The transverse-field Ising model on a 13-site fragment of the face-centred cubic lattice, at Γ = 2

With Pauli matrices on 13 sites, H = C − Γ Σ Xᵢ and C = Σ J ZᵢZⱼ over 24 bonds:
J = 1 on 1–2, 1–3, 2–4, 2–7, 3–6, 3–7, 4–5, 5–6, 5–7, 7–9, 7–11, 7–12, 8–9, 8–11, 9–10, 10–12, 11–13, 12–13
J = −1 on 2–3, 2–5, 3–5, 9–11, 9–12, 11–12
Bound the lowest energy E₀.

Bounds are rounded outwards (lower ones down, upper ones up), and the values g(b) are rounded down before they are summed. Errors come from the printed bounds.

C is least, −24, in 2 configurations, such as {2,3,5,9,11,12} down. So −24 − 13×2 = −50 ≤ E₀ ≤ −26, the energy with every X = 1. Give each site half of its bonds' energy, of size at most ½Σ|J|. Xᵢ anticommutes with that, so E₀ ≥ −6×√(2² + 1²) − 6×√(2² + 2.5²) − √(2² + 3²) ≥ −36.232.

No off-diagonal element is positive, so E₀ ≥ min Hψ/ψ over configurations, for any ψ > 0 (Barta). Take ψ = r^(C/2) with r = 0.763. If flipping site i raises C by 2bᵢ, then Hψ/ψ = Σ g(bᵢ) with g(b) = −b/2 − 2×0.763ᵇ, which is at least −3.395 at b = 6, −3.018 at 5, −2.678 at 4, −2.389 at 3, −2.165 at 2, −2.026 at 1, −2 at 0, −2.122 at −1, −2.436 at −2, −3.003 at −3, −3.902 at −4, −5.235 at −5, −7.137 at −6. The worst configuration at each value of C:
C | configurations | down spins of the worst | Hψ/ψ
−24 | 2 | {2,3,5,9,11,12} | g(6) + 6g(5) + 6g(2) ≥ −34.493
−20 | 12 | {1,4,6,7,8,10} | g(6) + 4g(5) + 2g(3) + 5g(2) + g(−2) ≥ −33.506
−18 | 4 | {1,4,6,9,11,12} | 3g(5) + 3g(3) + 6g(2) + g(0) ≥ −31.211
−16 | 30 | {1,4,6,7,8} | g(6) + 3g(5) + 2g(3) + 4g(2) + g(1) + 2g(−2) ≥ −32.785
−14 | 72 | {2,3,5,9,11} | 3g(5) + g(4) + 2g(3) + 4g(2) + 2g(0) + g(−5) ≥ −34.405
−12 | 90 | {2,3,5,7,9,11,12} | 6g(3) + 6g(2) + g(−6) ≥ −34.461
−10 | 252 | {1,4,6…10} | 3g(5) + g(4) + 3g(2) + 2g(1) + 2g(0) + g(−2) + g(−5) ≥ −33.95
−8 | 282 | {1,4,6,8,10} | 4g(3) + 5g(2) + 2g(1) + g(−2) + g(−6) ≥ −34.006
−6 | 416 | {1,2,4,7,8,10} | g(5) + g(4) + 2g(3) + 2g(2) + 2g(1) + 2g(0) + 2g(−2) + g(−5) ≥ −32.963
−4 | 810 | {2,3,9,11} | 4g(3) + 3g(2) + 4g(0) + 2g(−5) ≥ −34.521
−2 | 1020 | {1,2,4,6,7} | g(4) + 2g(3) + g(2) + 3g(1) + 2g(0) + 3g(−2) + g(−5) ≥ −32.242
0 | 1386 | {1,4,6} | 3g(3) + 3g(2) + 3g(−1) + 3g(−2) + g(−6) ≥ −34.473
2 | 1512 | {2,3,9} | 2g(3) + g(2) + g(1) + 5g(0) + g(−2) + 2g(−3) + g(−5) ≥ −32.646
4 | 1134 | {1,4} | g(3) + 2g(2) + 2g(1) + 3g(−1) + 4g(−2) + g(−6) ≥ −34.018
6 | 772 | {1,2,3,9} | 3g(1) + 5g(0) + 2g(−2) + 2g(−3) + g(−5) ≥ −32.191
8 | 348 | {1} | g(2) + 2g(1) + 4g(−1) + 5g(−2) + g(−6) ≥ −34.022
10 | 48 | {2} | g(1) + 2g(0) + 3g(−1) + 4g(−2) + 2g(−3) + g(−4) ≥ −32.044
12 | 2 | {} | 6g(−1) + 6g(−2) + g(−6) ≥ −34.485
So Barta's bound is E₀ ≥ −34.521.

The eigenvector certifies −32.21914 ≤ E₀ ≤ −32.21913. It has mean X ≈ 0.62, and weight ≈ 0.22 on the 2 minima of C. Optimized Barta and Rayleigh bounds, with sizes counted after symmetry, and errors from that upper end relative to the 6.21913 that it gains below −26:
  log ψ ∝ C (1 parameter): −34.495 (37%) and −31.572 (10%)
  a weight per bond (3 parameters): −34.223 (32%) and −31.632 (9.4%)
  + ZᵢZⱼ at distance 2 (7 parameters): −33.239 (16%) and −32.041 (2.9%)
  + all ZᵢZⱼ (9 parameters): −33.030 (13%) and −32.095 (2.0%)
  + any function of each bᵢ (16 parameters, 0.1 s): −32.518 (4.8%) and −32.192 (0.44%)
Minimizing ⟨H⟩ subject only to ⟨O†O⟩ ≥ 0 needs no enumeration. It gives −32.873 (11%; 30 moments) with O spanned by 1 and single Paulis, −32.873 (11%; 59 moments) with bond ZZ too and −32.290 (1.1%; 283 moments, 0.7 s) with all bond strings.

The two simple lower bounds at other fields, each retuned:
Γ | anticommutation ≥ | r | Barta ≥ | E₀ ≤
0.25 | −24.27 | 0.53 | −24.49 | −24.13
1 | −27.81 | 0.67 | −27.60 | −26.13
3 | −46.65 | 0.8322 | −44.66 | −42.10
10 | −132.59 | 0.949 | −131.54 | −130.66